Quantum Max Cut on a fan of 6 triangles

On 8 qubits, hᵢⱼ = (1 − SWAPᵢⱼ)/2 projects on a singlet. Bound the top eigenvalue λ of Σ hᵢⱼ over the 13 edges 1–2, 1–8, 2–3, 2–8, 3–4, 3–8, 4–5, 4–8, 5–6, 5–8, 6–7, 6–8, 7–8.

Bounds are rounded outwards (lower ones down, upper ones up). Percentages come from the printed bounds, and the share of λ that the matching achieves is rounded down.

Any state's score bounds λ from below. A maximum cut, {1,3,5,7} | {2,4,6,8}, misses 2–8, 4–8, 6–8, and scores 10/2 as a product state. Singlets on the matching 1–8, 2–3, 4–5, 6–7 leave 1/4 on the other edges, and score 4 + 9/4 = 6.25.

From above, a star of d edges has Σh ≤ (d+1)/2, so the positive parts of 2⟨h⟩ − 1 form a fractional matching. Its dual, yᵢ + yⱼ ≥ 1 with y = 1/2 on every vertex, gives λ ≤ (13 + 4)/2 = 8.5.

Squares of Hermitian operators are nonnegative, and expand by h² = h and {hᵢⱼ, hᵢₖ} = (hᵢⱼ + hᵢₖ − hⱼₖ)/2. Images are under (1 7)(2 6)(3 5).
  (5 − 3h₁₂ − 4h₂₃)² = 25 − 15h₁₂ − 18h₂₃ − 6h₁₃, weight 2, 2 images
  (8 − 5h₂₃ − 4h₃₄ − 3h₃₈)² = 64 − 37.5h₂₃ − 32h₃₄ − 25.5h₃₈ − 10h₂₄ − 7.5h₂₈ − 6h₄₈, weight 4, 2 images
  (3 − (h₁₈ + h₃₈ + h₄₈ + h₅₈ + h₇₈))² = 9 − 3(h₁₈ + h₃₈ + h₄₈ + h₅₈ + h₇₈) − 0.5(h₁₃ + h₁₄ + h₁₅ + h₁₇ + h₃₄ + h₃₅ + h₃₇ + h₄₅ + h₄₇ + h₅₇), weight 10
  (3 − 2(h₁₂ + h₁₈ + h₂₈))² = 9 − 6(h₁₂ + h₁₈ + h₂₈), weight 26, 2 images
  (3 − 2(h₃₄ + h₃₈ + h₄₈))² = 9 − 6(h₃₄ + h₃₈ + h₄₈), weight 9, 2 images
The weighted sum is ≥ 0, with constant 2×2×25 + 2×4×64 + 10×9 + 2×26×9 + 2×9×9 = 1332. Dropping non-edges, each coefficient of −h should reach 186:
  1–2, 6–7: 2×15 + 26×6 = 186
  1–8, 7–8: 10×3 + 26×6 = 186
  2–3, 5–6: 2×18 + 4×37.5 = 186
  2–8, 6–8: 4×7.5 + 26×6 = 186
  3–4, 4–5: 4×32 + 10×0.5 + 9×6 = 187
  3–8, 5–8: 4×25.5 + 10×3 + 9×6 = 186
  4–8: 2×4×6 + 10×3 + 2×9×6 = 186
So λ ≤ 1332/186 < 7.1613.

Diagonalization certifies 6.83623 ≤ λ ≤ 6.83624. Measured from the lower end, the stars are 24% off and these squares 4.8%. At level k of a hierarchy, a semidefinite program finds the best sum of squares of degree-k polynomials in Paulis or swaps:
  Pauli level 1 (16 moments): λ ≤ 8.7469, 28% off
  swap level 1 (127 moments): λ ≤ 6.8739, 0.55% off
  Pauli level 2 (127 moments, 0.1 s): λ ≤ 6.83701, 0.011% off
  swap level 1 plus products of two edges (290 moments, 0.3 s): λ ≤ 6.83624, <0.001% off

Uncertified ⟨h⟩ at swap level 1 (in brackets, the top eigenstate), for one edge of each symmetry class: 0.80 (0.86) on 1–2, 0.58 (0.57) on 1–8, 0.65 (0.60) on 2–3, 0.11 (0.06) on 2–8, 0.71 (0.71) on 3–4, 0.55 (0.61) on 3–8, 0.10 (0.03) on 4–8. The relaxation puts 4.021 on the 10 pairs within {1,2,3,4,8}, where a total spin ≥ 1/2 allows (5 − 1)(5 + 3)/8 = 4. That constraint with its symmetry images gives 6.8704, closing 9% of the gap.

Total spin 4 scores 0. For each lower total spin S, the top eigenvalue, and its bound from swap level 1 with ⟨hS²⟩ = S(S+1)⟨h⟩ imposed:
  S = 3, irrep [7,1], dimension 8 − 1 = 7: 4; bound 4.001
  S = 2, irrep [6,2], dimension 28 − 8 = 20: x/2 ≈ 5.401, where x³ − 28x² + 259x − 791 = 0; bound 5.408
  S = 1, irrep [5,3], dimension 56 − 28 = 28: 6.451; bound 6.538
  S = 0, irrep [4,4], dimension 70 − 56 = 14: 6.836; bound 6.841
Only S = 0 has a bound reaching λ.

By the printed squares alone, the matching achieves 6.25/7.1613 ≥ 87.2% of λ.